Quantum Max Cut on a graph with 7 vertices and 14 edges

On 7 qubits, hᵢⱼ = (1 − SWAPᵢⱼ)/2 projects on a singlet. Bound the top eigenvalue λ of Σ hᵢⱼ over the 14 edges 1–2, 1–5, 1–7, 2–3, 2–5, 3–4, 3–5, 3–6, 3–7, 4–5, 4–7, 5–6, 5–7, 6–7.

Bounds are rounded outwards (lower ones down, upper ones up). Percentages come from the printed bounds, and the share of λ that the matching achieves is rounded down.

Any state's score bounds λ from below. A maximum cut, {1,3,4,6} | {2,5,7}, misses 2–5, 3–4, 3–6, 5–7, and scores 10/2 as a product state. Singlets on the matching 1–7, 3–6, 4–5 leave 1/4 on the other edges, and score 3 + 11/4 = 5.75.

From above, a star of d edges has Σh ≤ (d+1)/2, so the positive parts of 2⟨h⟩ − 1 form a fractional matching. Its dual, yᵢ + yⱼ ≥ 1 with y = 1/2 on every vertex, gives λ ≤ (14 + 3.5)/2 = 8.75.

Squares of Hermitian operators are nonnegative, and expand by h² = h and {hᵢⱼ, hᵢₖ} = (hᵢⱼ + hᵢₖ − hⱼₖ)/2. Images are under the 4 symmetries generated by (4 6) and (1 2)(3 7).
  (8 − 5(h₁₂ + h₁₇) − 3h₁₅)² = 64 − 35(h₁₂ + h₁₇) − 24h₁₅ − 7.5(h₂₅ + h₅₇) − 12.5h₂₇, weight 2, 2 images
  (7 − (h₁₅ + h₂₅) − 4(h₄₅ + h₅₆))² = 49 − 8.5(h₁₅ + h₂₅) − 28(h₄₅ + h₅₆) − 0.5h₁₂ − 2(h₁₄ + h₁₆ + h₂₄ + h₂₆) − 8h₄₆, weight 3
  (8 − 3h₁₇ − 2h₃₇ − 4(h₄₇ + h₅₇ + h₆₇))² = 64 − 18h₁₇ − 13h₃₇ − 22(h₄₇ + h₅₇ + h₆₇) − 3h₁₃ − 6(h₁₄ + h₁₅ + h₁₆) − 4(h₃₄ + h₃₅ + h₃₆) − 8(h₄₅ + h₄₆ + h₅₆), weight 9, 2 images
  (3 − 2(h₁₂ + h₁₅ + h₂₅))² = 9 − 6(h₁₂ + h₁₅ + h₂₅), weight 15
The weighted sum is ≥ 0, with constant 2×2×64 + 3×49 + 2×9×64 + 15×9 = 1690. Dropping non-edges, each coefficient of −h should reach 234:
  1–2: 2×2×35 + 3×0.5 + 15×6 = 231.5, short by 2.5
  1–5, 2–5: 2×24 + 2×7.5 + 3×8.5 + 9×6 + 15×6 = 232.5, short by 1.5 each
  1–7, 2–3: 2×35 + 9×18 = 232, short by 2 each
  3–4, 3–6, 4–7, 6–7: 9×4 + 9×22 = 234
  3–5, 5–7: 2×7.5 + 9×4 + 9×22 = 249
  3–7: 2×9×13 = 234
  4–5, 5–6: 3×28 + 2×9×8 = 228, short by 6 each
Since h ≤ 1, λ ≤ (1690 + 21.5)/234 < 7.3142.

Diagonalization certifies 6.79554 ≤ λ ≤ 6.79555. Measured from the lower end, the stars are 29% off and these squares 7.6%. At level k of a hierarchy, a semidefinite program finds the best sum of squares of degree-k polynomials in Paulis or swaps:
  Pauli level 1 (10 moments): λ ≤ 8.7501, 29% off
  swap level 1 (47 moments, 0.1 s): λ ≤ 6.8773, 1.2% off
  Pauli level 2 (47 moments): λ ≤ 6.8200, 0.36% off
  swap level 2 (81 moments, 0.2 s): λ ≤ 6.79555, <0.001% off

Uncertified ⟨h⟩ at swap level 1 (in brackets, the top eigenstate), for one edge of each symmetry class: 0.60 (0.42) on 1–2, 0.40 (0.46) on 1–5, 0.74 (0.81) on 1–7, 0.51 (0.46) on 3–4, 0.11 (0.11) on 3–5, 0.38 (0.42) on 3–7, 0.68 (0.68) on 4–5. The relaxation puts 7.707 on the 21 pairs within {1…7}, where a total spin ≥ 1/2 allows (7 − 1)(7 + 3)/8 = 7.5. That constraint alone gives 6.8220, closing 68% of the gap.

Total spin 7/2 scores 0. For each lower total spin S, the top eigenvalue, and its bound from swap level 1 with ⟨hS²⟩ = S(S+1)⟨h⟩ imposed:
  S = 5/2, irrep [6,1], dimension 7 − 1 = 6: 3.5; bound 3.501
  S = 3/2, irrep [5,2], dimension 21 − 7 = 14: x/2 ≈ 5.707, where x² − 20x + 98 = 0; bound 5.708
  S = 1/2, irrep [4,3], dimension 35 − 21 = 14: x/2 ≈ 6.796, where x⁴ − 42x³ + 650x² − 4386x + 10865 = 0; bound 6.810
Only S = 1/2 has a bound reaching λ.

By the printed squares alone, the matching achieves 5.75/7.3142 ≥ 78.6% of λ.